Elementary eigenfunctions of AlLi¹⁵⁺ at E = −2

An electron in ℝ³ has H = −½Δ − 13/r_A − 3/r_B in atomic units, with A and B fixed R apart. In ξ = (r_A+r_B)/R and η = (r_B−r_A)/R, some eigenfunctions are an exponential times a polynomial. At which distances does that happen for axial angular momentum 2 and energy −2? Which levels are these, and what bounds follow at other R?

Bounds are rounded outwards (lower ones down, upper ones up). Slacks come from the printed bounds.

Put p = R and ψ = (x+iy)²f(ξ)g(η), with AB along z. Then 2r_Ar_B(H + 2) acts on fg as X + Y, where
X = −(ξ²−1)∂² − 6ξ∂ + p²(ξ²−1) − 16pξ and Y = −(1−η²)∂² + 6η∂ + p²(1−η²) − 10pη,
the last coefficients being R times the charges' sum 16 and difference 10. A solution needs Xf = αf and Yg = −αg. With s = ξ − 1, X acts as follows on the powers of s that multiply e^(−ps):
1 → −10p − 10ps,
s → −6 + (−6p − 6)s − 8ps²,
s² → −16s + (−2p − 14)s² − 6ps³,
s³ → −30s² + (2p − 24)s³ − 4ps⁴,
s⁴ → −48s³ + (6p − 36)s⁴ − 2ps⁵,
s⁵ → −70s⁴ + (10p − 50)s⁵.
So it keeps polynomials of degree 5. In w = −η − 1, −Y has the same form, and keeps those of degree 2:
1 → −4p − 4pw,
w → −6 − 6w − 2pw²,
w² → −16w + (4p − 14)w².

The leading minors of α minus the first tridiagonal matrix begin
α + 10p,
α² + 16pα + 6α + 60p²,
α³ + 18pα² + 20α² + 92p²α + 108pα + 84α + 120p³ − 440p²,
α⁴ + 16pα³ + 44α³ + 56p²α² + 320pα² + 564α² − 64p³α − 1328p²α + 1344pα + 2016α − 240p⁴ − 7040p³ − 10560p².
The leading minors of α minus the second tridiagonal matrix are
α + 4p,
α² + 4pα + 6α,
α³ + 20α² − 16p²α + 84α − 128p².
Eliminating α, the two determinants share a root, for p ≠ 0, exactly when 30625p¹⁰ − 7392450p⁸ + 575145324p⁶ − 14449615336p⁴ + 1858215840p² + 51251616000 = 0. That has 4 positive roots. The zeros of f on ξ > 1 and of g on |η| < 1 then say which level it is, by Sturm's theorem, and it is named after its united-atom limit.

p ≈ 1.426, R₀ in [1.4259, 1.426], α ≈ −15.65: f ≈ (ξ+0.69)(ξ+0.13)(ξ−2.37)(ξ−4.04)(ξ−6.46)e^(−pξ) has 3 nodes and g ≈ (η+0.04)(η−0.61)e^(pη) has 2 nodes, so this is 8gδ.
p ≈ 7.476, R₀ in [7.4763, 7.4764], α ≈ 24.65: f ≈ (ξ+0.85)(ξ−1.10)(ξ−1.27)(ξ−1.53)(ξ−1.95)e^(−pξ) has 4 nodes and g ≈ (η+1.44)(η+1.15)e^(pη) has no node, so this is 7dδ.
p ≈ 8.836, R₀ in [8.8359, 8.836], α ≈ −7.93: f ≈ (ξ+0.91)(ξ+0.73)(ξ−1.11)(ξ−1.30)(ξ−1.62)e^(−pξ) has 3 nodes and g ≈ (η+1.20)(η−0.85)e^(pη) has one node, so this is 7fδ.
p ≈ 10.35, R₀ in [10.35, 10.351], α ≈ −48.01: f ≈ (ξ+0.94)(ξ+0.82)(ξ+0.63)(ξ−1.12)(ξ−1.36)e^(−pξ) has 2 nodes and g ≈ (η−0.73)(η−0.91)e^(pη) has 2 nodes, so this is 7gδ.

By the virial theorem the product RE falls along a level as R grows. So (−2)R₀/R is a lower bound at every R < R₀, and an upper bound at every R > R₀. Here it is beside enclosures from long Laguerre and Legendre series with proved tails, the slack being its distance from their nearer end:
level | R | bound | enclosure | slack/(−E)
8gδ | 1.3 | E ≥ −2.194 | [−2.005, −2.004] | 9.4%
8gδ | 1.5 | E ≤ −1.901 | [−1.997, −1.996] | 4.8%
7dδ | 7 | E ≥ −2.137 | [−2.013, −2.012] | 6.2%
7dδ | 8 | E ≤ −1.869 | [−1.988, −1.987] | 5.9%
7fδ | 8 | E ≥ −2.209 | [−2.023, −2.022] | 9.2%
7fδ | 9 | E ≤ −1.963 | [−1.997, −1.996] | 1.7%
7gδ | 10 | E ≥ −2.071 | [−2.009, −2.008] | 3.1%
7gδ | 11 | E ≤ −1.881 | [−1.986, −1.985] | 5.2%